A spin-1 Coulomb problem with Weyl spin–orbit coupling

In effective atomic units, H = ½p² + 1.5S·p − 1/r, with spin-1 matrices S. Enclose E, the lowest level with total angular momentum J = 2, in the 3D continuum.

Bounds are rounded outwards (lower ones down, upper ones up), and each ε up to which W ≥ 0 is proved is rounded down. Gaps and percentages come from the printed numbers.

Without the attraction, H₀ has the lowest band ½p² − √((1.5p_x)² + (1.5p_y)² + (1.5p_z)²). Its minimum is at |p| = 1.5, where the energy is E₀ = −1.5²/2 = −1.125.

Absorbing the coupling into a matrix gauge field costs at most (2.25 + 2.25)/2, so the diamagnetic inequality gives E ≥ −0.5 − 2.25 = −2.75. Giving 0.125p² to the attraction puts its lowest level in this sector, n = 2, at −0.125/0.25. Then the band of H₀ − 0.125p² starts at −1.5²/1.5 = −1.5. Together, E ≥ −2.0000. From above, the trial function r e^(−λr) with nℓ = 2p has ⟨H⟩ = 0.5λ² − 0.5λ, and λ = 0.5 gives E ≤ −0.125.

To prove E ≥ ε, show that H − ε has no negative eigenvalue. For a share t of the kinetic energy, write H − ε = [t(p² + λ²)/2 − 1/r] + W. The bracket is diagonal in the Sturmians, which are Coulomb functions with the common exponent λ and ⟨1/r⟩ = 1, here times i^ℓ. Its entries are tλn − 1, with n = radial nodes + ℓ + 1, so only the first few are negative. If W ≥ 0, then W ≥ WP(PWP)⁻¹PW for any projector P (Aronszajn), and with P on a few Sturmians that leaves a finite matrix. For one function φ, with w = ⟨s, Wφ⟩ on each Sturmian s, the determinant changes sign, so that one negative eigenvalue is lifted, if ⟨φ, Wφ⟩ + Σw²/(tλn − 1) < 0. Sturmians left out of a table have w = 0.

Take t = 0.22, λ = 1.8 and ε = −1.8. Then the band of H₀ − 0.11p² starts at −1.5²/1.56 = −75/52. That is at least ε + tλ²/2 = −1.4436, so W ≥ 0. For the single Sturmian φ with nℓ = 2p,
  Wφ = [2.808/r + 0.18 + 1.5S·p]φ.
The table has each operator's element between s and φ at λ = 1. By scaling, w is their sum with the weights 0.18/1.8 = 0.1 and 1.5, plus 2.808 for s = φ.
s (nℓ) | overlap | S·p | w | tλn − 1 | w²/(tλn − 1)
2p | 2 | 0 | 3.008 | −0.208 | −43.50
3p | −1 | 0 | −0.1000 | 0.188 | 0.05319
3d | 0 | −√3 | −2.598 | 0.188 | 35.90
The last column and ⟨φ, Wφ⟩ = 3.008 add up to −4.5 < 0. That lifts the bracket's only negative entry, so E ≥ −1.8.

Now P takes all Sturmians with n ≤ N. The upper bound is Rayleigh–Ritz's in the same shells, with its own λ, and both are checked in interval arithmetic.
N | functions | λ | t | lower | upper | gap/binding | seconds, given λ
2 | 1 | 1.9 | 0.21 | −1.81 | −0.1 | 3.4 | 0.007
3 | 3 | 1.9 | 0.185 | −1.726 | −1.09 | 1.2 | 0.009
4 | 6 | 1.8 | 0.18 | −1.670 | −1.569 | 0.20 | 0.008
6 | 12 | 1.8 | 0.172 | −1.6397 | −1.6260 | 0.027 | 0.009
8 | 18 | 1.8 | 0.17 | −1.63499 | −1.6332 | 0.0035 | 0.008
11 | 27 | 1.8 | 0.17 | −1.634294 | −1.634221 | 1.4e-4 | 0.008
15 | 39 | 1.8 | 0.17 | −1.63426530 | −1.63426451 | 1.6e-6 | 0.009
21 | 57 | 1.8 | 0.17 | −1.63426499127 | −1.63426499051 | 1.5e-9 | 0.01
λ and t are only roughly tuned in each row, so a row can do worse than an earlier bound. The binding energy obeys 0.50926499051 ≤ E₀ − E ≤ 0.50926499127, and relative gaps use its lower end. The earlier lower bounds fall short of the best upper one by 219% (diamagnetic inequality), 72% (shared kinetic energy) and 33% (one-function projection).

Perturbation theory from −1/8 adds −3.375 (ℓ = 2) at second order. Its total, −3.50, is below the best lower bound by 366% of the binding energy.

At N = 11 and λ = 1.8, a small t leaves more Sturmians with tλn < 1, and a large t makes W ≥ 0 fail sooner:
t | 1/(tλ) | W ≥ 0 is proved up to ε = | lower
0.02 | 27.8 | −1.1804 | none found
0.04 | 13.9 | −1.2367 | none found
0.09 | 6.17 | −1.3821 | −1.63453
0.17 | 3.27 | −1.6309 | −1.634294
0.34 | 1.63 | −2.2554 | −2.256

The best Ritz function's moments (uncertified), with the first trial's in brackets, are ⟨1/r⟩ ≈ 0.635 (0.250), ⟨r⟩ ≈ 1.85 (5.00) and ⟨S·p⟩ ≈ −1.76 (0). The weights of ℓ = 1, 2 and 3 are 0.3410, 0.4884 and 0.1706.

Varying a factor on the coupling:
factor | E₀ | binding at least | at most
0.3 | −0.10125 | 0.22436 | 0.22437
0.7 | −0.55125 | 0.39130 | 0.39131
1 | −1.125 | 0.50926 | 0.50927
1.4 | −2.205 | 0.65771 | 0.65772

The sector's lowest level of H + gS·p is concave in g, and its slope is the mean ⟨S·p⟩. So the chords between lower bounds at ±g and E ≤ −1.63426499051 enclose that mean.
g | lower at g | lower at −g | mean ≥ | ≤
0.4 | −2.41424531080 | −1.00972501361 | −1.95 | −1.56
0.04 | −1.70525783226 | −1.56482657753 | −1.775 | −1.735
0.005 | −1.64305407552 | −1.62550019495 | −1.7579 | −1.7529